A two-dimensional exciton moving across a magnetic field

An electron and a hole with mass ratio m_h/m_e = 1 have pseudomomentum K = 2 across a field B = 4, which puts their guiding centres K/B = 0.5 apart. In units with reduced mass and Coulomb coupling 1, their relative motion has H = ½p² + 2(x − 0.5)² + 2y² − 1/r. Enclose E, the lowest level with even parity under y → −y, in the 2D continuum.

Bounds, including intermediate ones, are rounded outwards (lower ones down, upper ones up), and each ε up to which W ≥ 0 is proved is rounded down. Gaps and percentages come from the printed numbers.

Expanded, H = H₀ − 1/r with H₀ = ½p² + 2r² − 2x + 0.5. Its normal modes have Ω = 2 along x; Ω = 2 along y. So its spectrum in the sector starts at E₀ = 2.

Dropping the harmonic terms leaves the Coulomb level n = 1/2, so E ≥ −2. Giving 0.43p² to the attraction puts its level n = 1/2 at −2/0.86. Then H₀ − 0.43p² starts at 2·√0.14 ≥ 0.748. Together, E ≥ −1.578. From above, the trial function e^(−λr) with n, abs(m) = 1/2, 0 has ⟨H⟩ = 0.5λ² − 2λ + 0.5 + 3/λ², and λ = 2.4 gives E ≤ −0.899.

To prove E ≥ ε, show that H − ε has no negative eigenvalue. For a share t of the kinetic energy, write H − ε = [t(p² + λ²)/2 − 1/r] + W. The bracket is diagonal in the Sturmians, which are Coulomb functions with the common exponent λ and ⟨1/r⟩ = 1. Its entries are tλn − 1, with n = radial nodes + |m| + ½, so only the first few are negative. If W ≥ 0, then W ≥ WP(PWP)⁻¹PW for any projector P (Aronszajn), and with P on a few Sturmians that leaves a finite matrix. For one function φ, with w = ⟨s, Wφ⟩ on each Sturmian s, the determinant changes sign, so that one negative eigenvalue is lifted, if ⟨φ, Wφ⟩ + Σw²/(tλn − 1) < 0. Sturmians left out of a table have w = 0.

Take t = 0.544, λ = 3 and ε = −1.103. Then H₀ − 0.272p² starts at 2·√0.456 ≥ 1.3505. That is at least ε + tλ²/2 = 1.345, so W ≥ 0. For the single Sturmian φ with n, abs(m) = 1/2, 0,
  Wφ = [0.684/r − 2.897 + 2r² − 2x]φ.
The table has each operator's element between s and φ at λ = 1. By scaling, w is their sum with the weights −2.897/3 ≈ −0.965667, 2/3³ ≈ 0.0740741 and −2/3² ≈ −0.222222, plus 0.684 for s = φ.
s (n, abs(m)) | overlap | r² | x | w | tλn − 1 | w²/(tλn − 1)
1/2, 0 | 1/2 | 3/4 | 0 | 0.25672 | −0.184 | −0.35818
3/2, 0 | −1/2 | −9/4 | 0 | 0.31617 | 1.448 | 0.069036
3/2, 1 | 0 | 0 | 3/4 | −0.16667 | 1.448 | 0.019184
5/2, 0 | 0 | 9/4 | 0 | 0.16667 | 3.08 | 0.0090191
5/2, 1 | 0 | 0 | −√3/4 | 0.096225 | 3.08 | 0.0030063
7/2, 0 | 0 | −3/4 | 0 | −0.055556 | 4.712 | 6.55e-4
The last column and ⟨φ, Wφ⟩ = 0.25672 add up to −5.6e-4 < 0. That lifts the bracket's only negative entry, so E ≥ −1.103.

Now P takes all Sturmians with n ≤ N. The upper bound is Rayleigh–Ritz's in the same shells, with its own λ, and both are checked in interval arithmetic.
N | functions | λ | t | lower | upper | gap/binding | seconds, given λ
1/2 | 1 | 2.8 | 0.6 | −1.096 | −0.89 | 0.067 | 0.01
3/2 | 3 | 4 | 0.338 | −1.080 | −1.027 | 0.017 | 0.02
5/2 | 6 | 3 | 0.539 | −1.0696 | −1.0609 | 0.0028 | 0.02
9/2 | 15 | 4 | 0.337 | −1.06792 | −1.06753 | 1.3e-4 | 0.02
13/2 | 28 | 4 | 0.337 | −1.0677677 | −1.0677550 | 4.1e-6 | 0.03
19/2 | 55 | 5 | 0.2261 | −1.06776061 | −1.06776024 | 1.2e-7 | 0.04
The binding energy obeys 3.06776024 ≤ E₀ − E ≤ 3.06776061, and relative gaps use its lower end. The earlier lower bounds fall short of the best upper one by 30% (free atom), 17% (shared kinetic energy) and 1.1% (one-function projection).

Perturbation theory from −2 adds 1.25 at first order, and −159/256 (|m| = 0) and −21/64 (|m| = 1) at second order. Its total, −1.699, is below the best lower bound by 21% of the binding energy.

Keeping only the lowest angular momenta, at N = 9/2 and the same λ, with t searched afresh:
max abs(m) | its weight in ψ at N = 19/2 (uncertified) | lower | upper
0 | 0.9729 | −1.082 | −0.95
1 | 0.0266 | −1.06802 | −1.0645
2 | 4.8e-4 | −1.06792 | −1.06746
3 | 8.5e-6 | −1.06792 | −1.06753

At N = 9/2 and λ = 4, a small t leaves more Sturmians with tλn < 1, and a large t makes W ≥ 0 fail sooner:
t | 1/(tλ) | W ≥ 0 is proved up to ε = | lower
0.03 | 8.33 | 1.729 | none found
0.08 | 3.13 | 1.278 | −1.0736
0.2 | 1.25 | 0.188 | −1.0689
0.337 | 0.742 | −1.0676 | −1.06792
0.66 | 0.379 | −4.114 | −4.12

The best Ritz function's moments (uncertified), with the first trial's in brackets, are ⟨1/r⟩ ≈ 4.48 (4.80), ⟨x²⟩ ≈ 0.138 (0.130), ⟨y²⟩ ≈ 0.116 (0.130) and ⟨x⟩ ≈ 0.114 (0).

Other levels, bounded the same way:
sector | level | lower | upper | level − E ≥ | ≤
odd in y | 1 | 2.8082 | 2.8083 | 3.8759 | 3.8761

Varying K/B, which leaves E₀ the same:
K/B | binding at least | at most
0.05 | 3.4556 | 3.4557
0.3 | 3.3173 | 3.3174
0.5 | 3.0677 | 3.0678
0.65 | 2.8040 | 2.8041